Bounds on the spin states of a ligand-bridged ring of three spin-1/2 ions, with an extra electron

The cluster has six orbitals and 10 electrons, with model parameters in eV:
- ions A, B and C: orbital d₁ at ε = 1; U = 4
- ligands L, M and P: orbital p at ε = 0; no interaction
Each atom has Σ εᵢnᵢ + U Σ nᵢ↑nᵢ↓. The hopping −t Σσ (c†ᵢσ cⱼσ + h.c.) has t = 1.5 for A(d₁)–L(p), B(d₁)–L(p), B(d₁)–M(p), C(d₁)–M(p), C(d₁)–P(p) and A(d₁)–P(p).

E(S) is this finite model's lowest energy with total spin S, measured from 8 eV, the rounded minimum without hopping. Which spin is lowest, and how much of the Hilbert space does a proof need?

Bounds are rounded outwards (lower ones down, upper ones up, after a tiny safety margin that can shift even round values). Unless stated otherwise, differences and percentages come from the printed numbers, and those marked ≤ are rounded up.

Write n(s) for an atom with n electrons and spin s. The atomic multiplets used below are
- A, B and C: 0(0) at 0; 1(1/2) at 1; 2(0) at 6
- L, M and P: 0 for any filling

Sort the states of spin S into classes by the multiplet on each atom, merging classes that differ by a symmetry of the bond pattern. If a state's parts have lengths xₖ, then ⟨H⟩ ≥ Σ fₖxₖ² − 2Σ τₖₗxₖxₗ, where fₖ is class k's atomic energy and τₖₗ, for l < k, is the norm of the hopping between two classes. So this comparison matrix's lowest eigenvalue bounds E(S) from below. The matrix has six classes for S = 0 and four classes for S = 1.

class | A L B M C P | f | τ to earlier rows, S = 0 | τ to earlier rows, S = 1 | x² at the bound, S = 0 | true weight
1 | 2(0) 2(0) 1(1/2) 2(0) 1(1/2) 2(0) | 0 | – | – | 0.641 | 0.641
2 | 2(0) 2(0) 2(0) 2(0) 0(0) 2(0) | 4 | – | no such state | 0.031 | 0.031
3 | 2(0) 2(0) 1(1/2) 2(0) 2(0) 1(1/2) | 5 | 3.00 to 1 | 2.60 to 1 | 0.149 | 0.149
4 | 2(0) 2(0) 2(0) 2(0) 1(1/2) 1(1/2) | 5 | 2.12 to 1, 3.00 to 2 | 2.12 to 1 | 0.145 | 0.145
5 | 2(0) 2(0) 2(0) 1(1/2) 2(0) 1(1/2) | 10 | 3.00 to 3, 2.12 to 4 | 2.60 to 3, 2.12 to 4 | 0.025 | 0.025
6 | 2(0) 2(0) 2(0) 2(0) 2(0) 0(0) | 10 | 3.00 to 4 | no such state | 0.009 | 0.009

With their entries unrounded, the matrices' lowest eigenvalues are at least −2.4546 and −1.8921. Next, keep all states below a cut in f. Alone they give an upper bound. Keeping their coupling to the rest, whose own block is replaced by floors from its comparison matrix, gives a lower bound. For S = 0 the cuts keep 3 and 15 of 21 states. The last row is a verified diagonalization, and the others took 0.07 s in all.

method | E(0) | E(1)
classes by charge alone | ≥ −2.455 | ≥ −1.893
classes by multiplet | ≥ −2.455 | ≥ −1.893
cut at 1 eV | [−2.455, 0.001] | [−1.893, 0.001]
cut at 6 eV | [−2.455, −2.076] | [−1.821, −1.683]
all states | [−2.4546, −2.4545] | [−1.8207, −1.8206]

For S = 0 the multiplet bound is tight to 10⁻⁶ eV before rounding. The ground state is a singlet, and the triplet is 633.8 to 634.0 meV higher. Given its upper bound, the rows down to classes by charge alone already exclude the other spin shown.

With every hopping scaled, the bound by multiplet and a numerical eigenvector give these brackets.

factor | E(0) | E(1) | width/|E(0)|
0.25 | [−0.16808, −0.16807] | [−0.13871, −0.13804] | ≤0.01%
0.5 | [−0.66252, −0.66251] | [−0.5340, −0.5255] | ≤0.01%
1.5 | [−4.87807, −4.87806] | [−3.697, −3.511] | ≤0.01%
2 | [−7.57214, −7.57213] | [−5.724, −5.405] | ≤0.01%